Local energies for a lattice exciton on a sawtooth ring of three triangles

The bonds ⟨ij⟩ are 1–2, 1–3, 1–5, 1–6, 2–3, 3–4, 3–5, 4–5, 5–6. An electron hops with amplitude −t and a hole with −t′. They have energy U on the same site and V on bonded sites. Enclose the lowest eigenvalue E₀ for
  (a) t = 2 on 1–3, 1–5, 3–5 and 1 elsewhere; t′ = 2; U = −3; V = −2
  (b) t = 3; t′ = 4; U = −2; V = −2
  (c) t = 2; t′ = 2 on 1–3, 1–5, 3–5 and 3 elsewhere; U = −4; V = −2

Bounds are rounded outwards (lower ones down, upper ones up). Percentages come from the rounded numbers as printed.

(a) Let ψ depend on the particles' sites, in the order named. No off-diagonal element is positive, so by Perron–Frobenius some ground state is nonnegative and has every symmetry. Up to the site permutations (1 3 5)(2 4 6) and (1 3)(4 6), the amplitudes (with their weights) are ψ₁ on [1,1] (3), ψ₂ on [1,2] (6), ψ₃ on [1,3] (6), ψ₄ on [1,4] (3), ψ₅ on [2,1] (6), ψ₆ on [2,2] (3), ψ₇ on [2,4] (6), ψ₈ on [2,5] (3). The weight w counts the configurations that share an amplitude. H is symmetric for the squared norm Σ wψ², and ⟨H⟩ = Σ wψ(Hψ)/Σ wψ². On the amplitudes, H acts as
  (Hψ)₁ = −3ψ₁ − 4ψ₂ − 8ψ₃ − 2ψ₅
  (Hψ)₂ = −2ψ₁ − 4ψ₂ − 2ψ₃ − 2ψ₄ − ψ₆ − ψ₇
  (Hψ)₃ = −4ψ₁ − 2ψ₂ − 6ψ₃ − 2ψ₄ − ψ₅ − ψ₈
  (Hψ)₄ = −4ψ₂ − 4ψ₃ − 2ψ₇
  (Hψ)₅ = −ψ₁ − ψ₃ − 4ψ₅ − 2ψ₆ − 2ψ₇ − 2ψ₈
  (Hψ)₆ = −2ψ₂ − 4ψ₅ − 3ψ₆
  (Hψ)₇ = −ψ₂ − ψ₄ − 2ψ₅ − 2ψ₈
  (Hψ)₈ = −2ψ₃ − 4ψ₅ − 4ψ₇
The row sums are −17, −12, −16, −10, −12, −9, −6, −10, so E₀ ≥ −17 (Gershgorin).

For any positive ψ, the lowest level is a weighted average of the entry-by-entry ratios Hψ/ψ, as the overlap of ψ with that nonnegative ground state shows. So the least ratio is a lower bound (Barta), while ⟨H⟩ is an upper bound. ψ = (5, 3, 5, 3, 2, 2, 1, 2) gives Hψ = (−71, −41, −66, −34, −28, −20, −14, −22), with ratios of about −14.2, −13.67, −13.2, −11.33, −14, −10, −14, −11. The least gives E₀ ≥ −71/5 = −14.2, and ⟨H⟩ = (−1065 − 738 − 1980 − 306 − 336 − 120 − 84 − 132)/(75 + 54 + 150 + 27 + 24 + 12 + 6 + 12) = −13.225.

ψ = (16, 9, 15, 8, 6, 4, 3, 5) gives Hψ = (−216, −121, −199, −102, −79, −54, −39, −66), with ratios of about −13.5, −13.44, −13.27, −12.75, −13.17, −13.5, −13, −13.2. The least gives E₀ ≥ −27/2 = −13.5, and ⟨H⟩ = (−10368 − 6534 − 17910 − 2448 − 2844 − 648 − 702 − 990)/(768 + 486 + 1350 + 192 + 216 + 48 + 54 + 75) ≤ −13.3095.

Hence −13.5 ≤ E₀ ≤ −13.3095, a gap of 1.8% of the trial energy's depth below the best unsymmetrized configuration (at −3). Numerically (uncertified) E₀ ≈ −13.3125, so the lower bound has 98% of the slack.

(b) Now
  (Hψ)₁ = −2ψ₁ − 8ψ₂ − 14ψ₃ − 6ψ₅
  (Hψ)₂ = −4ψ₁ − 5ψ₂ − 4ψ₃ − 3ψ₄ − 3ψ₆ − 3ψ₇
  (Hψ)₃ = −7ψ₁ − 4ψ₂ − 9ψ₃ − 4ψ₄ − 3ψ₅ − 3ψ₈
  (Hψ)₄ = −6ψ₂ − 8ψ₃ − 6ψ₇
  (Hψ)₅ = −3ψ₁ − 3ψ₃ − 6ψ₅ − 4ψ₆ − 4ψ₇ − 4ψ₈
  (Hψ)₆ = −6ψ₂ − 8ψ₅ − 2ψ₆
  (Hψ)₇ = −3ψ₂ − 3ψ₄ − 4ψ₅ − 4ψ₈
  (Hψ)₈ = −6ψ₃ − 8ψ₅ − 8ψ₇
The row sums are −30, −22, −30, −20, −24, −16, −14, −22, so E₀ ≥ −30.

ψ = (5, 3, 5, 3, 3, 2, 2, 3) gives Hψ = (−122, −76, −122, −70, −76, −46, −42, −70), with ratios of about −24.4, −25.33, −24.4, −23.33, −25.33, −23, −21, −23.33. The least gives E₀ ≥ −76/3 ≥ −25.3334, and ⟨H⟩ = (−1830 − 1368 − 3660 − 630 − 1368 − 276 − 504 − 630)/(75 + 54 + 150 + 27 + 54 + 12 + 24 + 27) = −3422/141 ≤ −24.2695.

ψ = (18, 11, 18, 10, 11, 7, 6, 10) gives Hψ = (−442, −268, −435, −246, −266, −168, −147, −244), with ratios of about −24.56, −24.36, −24.17, −24.6, −24.18, −24, −24.5, −24.4. The least gives E₀ ≥ −123/5 = −24.6, and ⟨H⟩ = (−23868 − 17688 − 46980 − 7380 − 17556 − 3528 − 5292 − 7320)/(972 + 726 + 1944 + 300 + 726 + 147 + 216 + 300) ≤ −24.3128.

Hence −24.6 ≤ E₀ ≤ −24.3128, a gap of 1.3% of the trial energy's depth below the best unsymmetrized configuration (at −2). Numerically E₀ ≈ −24.3140, so the lower bound has over 99% of the slack.

(c) Now
  (Hψ)₁ = −4ψ₁ − 6ψ₂ − 8ψ₃ − 4ψ₅
  (Hψ)₂ = −3ψ₁ − 4ψ₂ − 3ψ₃ − 2ψ₄ − 2ψ₆ − 2ψ₇
  (Hψ)₃ = −4ψ₁ − 3ψ₂ − 6ψ₃ − 3ψ₄ − 2ψ₅ − 2ψ₈
  (Hψ)₄ = −4ψ₂ − 6ψ₃ − 4ψ₇
  (Hψ)₅ = −2ψ₁ − 2ψ₃ − 4ψ₅ − 3ψ₆ − 3ψ₇ − 2ψ₈
  (Hψ)₆ = −4ψ₂ − 6ψ₅ − 4ψ₆
  (Hψ)₇ = −2ψ₂ − 2ψ₄ − 3ψ₅ − 3ψ₈
  (Hψ)₈ = −4ψ₃ − 4ψ₅ − 6ψ₇
The row sums are −22, −16, −20, −14, −16, −14, −10, −14, so E₀ ≥ −22.

ψ = (6, 4, 5, 3, 4, 3, 2, 3) gives Hψ = (−104, −65, −89, −54, −59, −52, −35, −48), with ratios of about −17.33, −16.25, −17.8, −18, −14.75, −17.33, −17.5, −16. The least gives E₀ ≥ −18, and ⟨H⟩ = (−1872 − 1560 − 2670 − 486 − 1416 − 468 − 420 − 432)/(108 + 96 + 150 + 27 + 96 + 27 + 24 + 27) = −84/5 = −16.8.

ψ = (13, 8, 11, 7, 7, 6, 4, 6) gives Hψ = (−216, −138, −189, −114, −118, −98, −69, −96), with ratios of about −16.62, −17.25, −17.18, −16.29, −16.86, −16.33, −17.25, −16. The least gives E₀ ≥ −69/4 = −17.25, and ⟨H⟩ = (−8424 − 6624 − 12474 − 2394 − 4956 − 1764 − 1656 − 1728)/(507 + 384 + 726 + 147 + 294 + 108 + 96 + 108) = −1334/79 ≤ −16.8860.

Hence −17.25 ≤ E₀ ≤ −16.8860, a gap of 2.8% of the trial energy's depth below the best unsymmetrized configuration (at −4). Numerically E₀ ≈ −16.8934, so the lower bound has 98% of the slack.